Error bounds on the dipole moment μ_z of phenylborane

Phenylborane, C₆H₇B, is the planar ring C(BH₂)–CH–CH–CH–CH–CH, numbered 1 to 6 in that order, with B7 on C1. The ring atoms lie on a circle in the yz plane, with z pointing from its centre to C1 and numbers increasing from +z towards +y, and outside bonds are radial (120° angles within substituents). Its bonds, and their symmetric copies, are C1–C2 = 1.41, C2–C3 = 1.40, C3–C4 = 1.40, C1–B7 = 1.54, B–H = 1.19 and C–H = 1.09 Å. Ĥ is the Coulomb Hamiltonian of 6 π electrons (42 more are frozen) in 7 orbitals: π₁² π₂² π₃² of Hartree–Fock (RHF) in cc-pVDZ, and the 4 virtual π combinations closest to the STO-3G space. Its rounded integrals define a finite-basis problem, not the continuum one. Energies are in mEh, with totals counted from E(RHF) = −255.979 Eh. The Fock levels are π₁ −502, π₂ −344 (34% on C1), π₃ −338 (26% each on C3 and C5), π₄ 153 (48% on B7), π₅ 237 (26% each on C2 and C6), π₆ 311 (39% on B7) and π₇ 476 (24% on C1). Percentages are uncertified weights of orbitals on atoms and, below, of vectors in excitations i → a of the RHF determinant (only the largest are listed).

ψ is the lowest of 260 ¹A₁ states (in C₂v), and A is the dipole moment μ_z, Σqz over all charges q, about the centre of nuclear charge (in D). Operators are projected on these states. Atomic orbitals are the valence STO-3G functions, projected on the active orbitals and Löwdin-orthogonalized. Enclose ⟨A⟩ in ψ from the means E, a and standard deviations σ, Δ of Ĥ, A in trial states φ: configuration interaction truncated by excitation rank. A sharp floor under the second level may be used. Bounds are rounded outwards. Widths are taken from the printed bounds; other table entries, intermediate steps and diagnostics use unrounded values.

As an exception, ratios quoted in the text come from the printed numbers. Bounds on sin θ and the margin after ± are rounded up, and the worst-case cos θ down.

The one-electron matrix of A has the rounded eigenvalues −12.24, −4.8, −1.5, −1.38, 5.27, 5.35, 8.66, and the frozen electrons add −11.40. Filling the unrounded ones from either end with 3 pairs gives A₋ = −48.5 ≤ A ≤ A₊ = 27.2. Shell by shell, RHF gives −11.396 (frozen electrons) + 2×1.870 (π₁) + 2×1.073 (π₂) + 2×2.040 (π₃) ≈ −1.43. The determinant's Δ² = 2×4.03² (π₂ → π₄) + 2×3.32² (π₃ → π₅) + 2×0.678² (π₂ → π₆) + … ≈ 7.47², and its σ² = 224² is 13% π₃² → π₅², 11% π₂ π₃ → π₄ π₅ and 11% π₁ π₃ → π₅ π₇. The second ¹A₁ level (82% π₂ → π₄), rounded down, is β = 248. A verified Cholesky factorization of Ĥ − β plus a rank-one term proves that only ψ lies below it (this step needs the whole matrix, and is not timed below).

Write ψ = φ cos θ + χ sin θ, with χ ⊥ φ. Any admixture of levels above β adds to the spread of φ's energy, so (Temple, Eckart) tan θ ≤ σ/(β − E), which for CISD is 72.00/(248 + 61.1): at worst, sin θ = 0.2269 and cos θ = 0.9739. If B ⪰ 0 has mean b in φ, Cauchy–Schwarz gives ⟨B⟩ ≥ ⟨ψ|B|φ⟩²/b ≥ (b cos θ − Δ sin θ)²/b for a positive bracket (Weinhold). Here a = −1.36 and Δ = 6.420. For B = A + 48.5 the bracket is 47.14×0.9739 − 6.420×0.2269 = 44.45, so ⟨A⟩ ≥ −48.5 + 44.45²/47.14 ≈ −6.6. For B = 27.2 − A the bracket is 28.56×0.9739 − 6.420×0.2269 = 26.36, so ⟨A⟩ ≤ 27.2 − 26.36²/28.56 ≈ 2.9. Without Δ, the bound a ± (A₊ − A₋) sin θ = −1.36 ± 17.2 is 3.6 times as wide.

The same steps for each trial state, with the milliseconds taken to find it, give:
φ | dimension | ms | E | σ | a | Δ | sin θ ≤ | lower | upper
RHF | 1 | <0.1 | 0.0 | 224 | −1.43 | 7.47 | 0.671 | −29.5 | 18.0
CISD | 51 | 0.4 | −61.1 | 72.0 | −1.36 | 6.42 | 0.227 | −6.6 | 2.9
CISDT | 134 | 1 | −62.0 | 65.0 | −1.34 | 6.35 | 0.206 | −5.9 | 2.4
CISDTQ | 222 | 3 | −64.9 | 8.72 | −1.33 | 6.26 | 0.0279 | −1.72 | −0.95
CISDTQ5 | 253 | 4 | −64.9 | 8.24 | −1.33 | 6.25 | 0.0264 | −1.69 | −0.97

Every interval contains the RHF value, −1.429, so the direction of the correlation shift is not decided. ⟨A⟩ is negative, as CISDTQ is the first to prove. The width at CISDTQ5 is 7.1 times 0.102, the distance from RHF's −1.429 to the uncertified true −1.327.

Diagonalization (uncertified) gives E₀ = −64.92 and ⟨A⟩ = −1.327, and locates the slack. For some of the trial states, the table compares the bound on sin θ that an exact E₀ would allow with the true value, and then shows what the error χ is made of and how much it changes ⟨A⟩:
φ | E − E₀ | Eckart's √((E − E₀)/(β − E₀)) | true sin θ | χ | cosine of χ and (A − a)φ | linear term, sin 2θ ⟨χ, Aφ⟩ | ⟨A⟩ − a
CISD | 3.8 | 0.12 | 0.057 | 62% quadruples | 0.049 | 0.036 | 0.036
CISDT | 2.9 | 0.097 | 0.048 | 90% quadruples | 0.025 | 0.015 | 0.017
CISDTQ | 0.031 | 0.010 | 0.0036 | 83% 6-fold excitations | 0.016 | 0.00074 | 0.00073
CISDTQ5 | 0.027 | 0.0094 | 0.0033 | 98% 6-fold excitations | 0.0056 | 0.00023 | 0.00025

At CISDT, the bound on sin θ is 4.3 times the truth: it allows for an error only 313 above E₀, while the root-mean-square excitation is 1360. For CISDT, (A − a)φ is 91% singles and χ mainly quadruples, and taking the two as parallel overstates the linear term 40-fold.

With CISDTQ5's sin θ ≤ 0.0264, other observables are bounded too:
observable | range | RHF | a | Δ | lower | upper
C6–C1 spin correlation, the scalar product of the π spins on the two atoms, averaged over its C₂v images | [−0.5, 0.25] | −0.145 | −0.210 | 0.238 | −0.223 | −0.197
electric field gradient at B7, Σq(3x² − r²)/r⁵ over all other charges q, about that nucleus (in a.u.) | [−1.42, 0.61] | 0.53 | 0.531 | 0.211 | 0.518 | 0.542